Gap of an XYZ ferromagnet at its factorizing field on the stack of kagome layers

Spins ½ sit on the stack of kagome layers (each site has 4 in-plane bonds and 2 interlayer bonds). H sums a term h over the bonds: P + (2/3)Q on in-plane bonds and (1/2)P + (1/2)Q on interlayer bonds, where P projects on 3|↑↑⟩ − 5|↓↓⟩ and Q on the singlet. Bound the least nonzero level Δ in the limit of large tori.

All bounds are rounded outwards (lower ones down, upper ones up). The percentage width comes from the printed bounds.

In Pauli matrices, h = 5/12 − (79/204)XX′ + (11/204)YY′ + (1/12)ZZ′ − (2/17)(Z + Z′) on in-plane bonds and h = 1/4 − (4/17)XX′ − (1/68)YY′ − (1/17)(Z + Z′) on interlayer bonds. The two uniform products of |↑⟩ ± (√15/5)|↓⟩ have zero energy, and overlap by 1/4 per site.

Upper bounds. Call one ground state's spin 0 and the orthogonal spin 1. Then h on in-plane bonds gives 01 the energy 79/102 and 11 the energy 2/17, with amplitude 11/102 for 01 ↔ 10 and −√15/17 for 01 ↔ 11; h on interlayer bonds gives 01 the energy 8/17 and 11 the energy 1/17, with amplitude −1/34 for 01 ↔ 10 and −√15/34 for 01 ↔ 11. Waves of a few flips become orthogonal to both ground states on large tori. One flip spread evenly over all sites costs 4 × 15/17 + 2 × 15/34 = 75/17. The normalized uniform waves of one flip, two on in-plane bonds and two on interlayer bonds have the matrix [[75/17,−2√30/17,−√15/17], [−2√30/17,350/51,0], [−√15/17,0,367/51]], whose lowest level gives Δ ≤ 4.24. The best one-flip Bloch wave found gives Δ ≤ 3.77. Bloch waves of all configurations within 1 move of one flip (12 per cell, 0.04 s) give 3.72, and 98.3% of the best one's weight is on single flips. Allowing up to 4 moves gains nothing in the first 3 digits.

Lower bounds come from H² ≥ γH. In H², products of disjoint bonds are ≥ 0, and adjacent ones obey {h,h′} ≥ −c(h + h′), with c set by the worse parity sector of three spins:
in-plane then in-plane, on ↓↑↑, ↑↓↑, ↑↑↓, ↓↓↓: h + h′ = [[61,−34,0,−45], [−34,68,−34,0], [0,−34,61,−45], [−45,0,−45,150]]/102, {h,h′} = [[1836,−2074,3181,−4905], [−2074,2312,−2074,3060], [3181,−2074,1836,−4905], [−4905,3060,−4905,11250]]/10404, c = 0.2162 ≤ 0.217
in-plane then interlayer, on ↑↑↑, ↓↓↑, ↓↑↓, ↑↓↓: h + h′ = [[81,−90,0,−45], [−90,201,−51,0], [0,−51,119,−68], [−45,0,−68,143]]/204, {h,h′} = [[486,−1170,1275,−915], [−1170,2550,−1853,1253], [1275,−1853,1156,−1428], [−915,1253,−1428,1700]]/6936, c = 0.1588 ≤ 0.159
interlayer then interlayer, on ↑↑↑, ↓↓↑, ↓↑↓, ↑↓↓: h + h′ = [[18,−15,0,−15], [−15,42,−17,0], [0,−17,34,−17], [−15,0,−17,42]]/68, {h,h′} = [[81,−195,255,−195], [−195,425,−357,257], [255,−357,289,−357], [−195,257,−357,425]]/2312, c = 2/17
Also (2/3)h ≤ h² ≤ h on in-plane bonds and h² = (1/2)h on interlayer bonds. So the weakest bonds, the in-plane ones, are left with γ = 2/3 − 6 × 0.217 − 4 × 0.159 ≈ −1.3, which proves nothing.

Knabe's argument squares the star of bonds at each site, which counts each adjacent pair once and each h² twice. The star of 6 has gap ≥ 0.465. Then the weakest bonds, the in-plane ones, are left with γ = 0.465 + 0.465 − 1 ≈ −0.070, which proves nothing.
The triangles of bonds have gap 43/34. Square each instead, correct the count of h², and pay c for the adjacent pairs left over. Then the weakest bonds, the interlayer ones, are left with γ = 1/2 − 8 × 0.159 − 2 × 2/17 ≈ −1.0, which proves nothing.

A semidefinite program instead splits H² − γH, sharing out its nearby products and each P and Q among clusters so that every cluster's operator is ≥ 0:
clusters added | shapes so far | unknown weights | Δ ≥ | seconds
three connected sites | 4 | 10 | fails (≈ −0.50) | 0.03
a site with its neighbours and all their mutual bonds | 5 | 24 | 0.429 | 0.2
loops of 3, 4 and 6 sites | 7 | 36 | 1.65 | 0.3
all connected sets of 4 | 19 | 122 | 1.65 | 0.5
all connected sets of 5 | 64 | 701 | 1.99 | 3
two loops with a common bond, up to 7 sites | 68 | 765 | 3.54 | 2
Without the products of disjoint bonds, the last row would give 0.428.

So 3.54 ≤ Δ ≤ 3.72, a width of 4.8% of the upper bound.